Free energy of a spin-1/2 Heisenberg cluster on an antiprism over a 5-gon

Quantum spins a, b, c, d, e, f, g, h, i, j of size 1/2 have H = ΣJ S·S′ = a·b + a·c + a·i + a·j + b·c + b·d + b·j + c·d + c·e + d·e + d·f + e·f + e·g + f·g + f·h + g·h + g·i + h·i + h·j + i·j. With ħ and Boltzmann's constant 1, bound F = −T ln Z at T = 1.

Bounds are rounded outwards (lower ones down, upper ones up), and the gaps between them come from the printed numbers.

There are 2¹⁰ = 1024 states. With X = S(S + 1) = 3/4, the means mₙ of Hⁿ over them are m₁ = 0, m₂ = ΣJ²XX′/3 = (20×(3/4)²)/3 = 15/4 and, with ten triangles, m₃ = (2/3)ΣΠ(JX) − ΣJ³XX′/6 = (2/3)(10×27/64) − (45/4)/6 = 15/16. Exact integer traces give the next ones as 1155/32, 1695/64, 65505/128, 356055/512.

Adding angular momenta, b·(a + d + j) ≥ −5/4, c·(a + b + d + e) ≥ −3/2, (a·i + a·j + i·j) ≥ −3/4, (d·e + d·f + e·f) ≥ −3/4, g·(e + f + i) ≥ −5/4 and h·(f + g + i + j) ≥ −3/2, so H ≥ −7. Parallel spins give the ceiling 5.

Z/1024 is the mean over the spectrum of φ(x) = exp(−x), whose derivatives alternate in sign. A Gauss, Radau or Lobatto rule replaces the spectrum by a few weighted nodes with the same first K moments. It fixes none, one or both of those two ends as nodes, and the others are the roots of an orthogonal polynomial. By Hermite's remainder it overestimates Z if it has a node at −7, and otherwise underestimates it.
K = 2: Radau gives (15/211) φ(−7) + (196/211) φ(15/28) ≈ 77.96 + 0.54, so F ≥ −11.295.
   Radau gives (20/23) φ(−3/4) + (3/23) φ(5) ≈ 1.841 + 0.001, so F ≤ −7.542.
K = 3: Lobatto gives (20/673) φ(−7) + 0.8811 φ(−27/100) + (47/527) φ(5) ≈ 32.59 + 1.15 + 0.0006, so F ≥ −10.451.
   Gauss, from the roots of 4x² − x − 15, gives 0.5322 φ((1 − √241)/8) + 0.4678 φ((1 + √241)/8) ≈ 3.270 + 0.059, so F ≤ −8.134.
K = 4: Radau, from the roots of 3008x² − 3356x − 9885, gives 0.008665 φ(−7) + 0.62546 φ(−1.339) + 0.36587 φ(2.455) ≈ 9.50 + 2.39 + 0.03, so F ≥ −9.410.
   Radau, from the roots of 256x² + 308x − 681, gives 0.3697 φ(−2.340) + 0.5919 φ(1.137) + (279/7259) φ(5) ≈ 3.838 + 0.190 + 0.0003, so F ≤ −8.324.
K = 5: Lobatto, from the roots of 19414x² + 8677x − 55608, gives 0.0035165 φ(−7) + 0.45685 φ(−1.9306) + 0.5095 φ(1.484) + 0.03014 φ(5) ≈ 3.856 + 3.149 + 0.116 + 0.0002, so F ≥ −8.895.
   Gauss, from the roots of 1488x³ − 952x² − 14084x + 2175, gives 0.22865 φ(−2.8549) + 0.60367 φ(0.1532) + 0.16768 φ(3.341) ≈ 3.972 + 0.518 + 0.006, so F ≤ −8.434.
K = 6: Radau, from the roots of x³ − 1.727x² − 8.252x + 5.033, gives 0.0013817 φ(−7) + 0.3090 φ(−2.460) + 0.5652 φ(0.5650) + 0.1244 φ(3.622) ≈ 1.515 + 3.617 + 0.321 + 0.003, so F ≥ −8.629.
   Radau, from the roots of x³ + 1.606x² − 6.763x − 4.513, gives 0.14164 φ(−3.257) + 0.53353 φ(−0.6122) + 0.30553 φ(2.263) + 0.019300 φ(5) ≈ 3.679 + 0.984 + 0.032 + 0.0001, so F ≤ −8.477.

Twenty traces took 0.7 s. Gaps are relative to −T ln 1024 − F, which is 1.57 at the last row's midpoint, and some odd K are skipped.
K | F ≥ | F ≤ | gap
6 | −8.629 | −8.477 | 9.7%
7 | −8.532 | −8.491 | 2.6%
8 | −8.509 | −8.497 | 0.76%
9 | −8.5011 | −8.4987 | 0.15%
10 | −8.49965 | −8.49910 | 0.035%
12 | −8.499217 | −8.499196 | 0.0013%
14 | −8.49920021 | −8.49919961 | 3.8×10⁻⁵%
For the lower bound at K = 6, the bond-by-bond floor −15 gives −10.788, and the floor −5.02 from a certified diagonalization gives −8.541.

The susceptibility has χT = tr M²e^(−H/T)/Z, with M = ΣSᶻ. The same rules bound that trace, on the spectrum weighted by M², and it is divided by the opposite bound on Z. The mean of M² over all states is ΣX/3 = 5/2, that of M²H is (2/9)ΣJXX′ = 5/2, and higher powers of H give 95/8, 245/8, 9485/64, 68695/128. With K = 12:
T | F ≥ | F ≤ | χT ≥ | χT ≤
4 | −28.182 | −28.181 | 1.951 | 1.952
2 | −14.736 | −14.735 | 1.542 | 1.543
1 | −8.500 | −8.499 | 1.026 | 1.027
1/2 | −5.97 | −5.95 | 0.55 | 0.59
1/4 | −5.82 | −5.09 | 0.01 | 10.68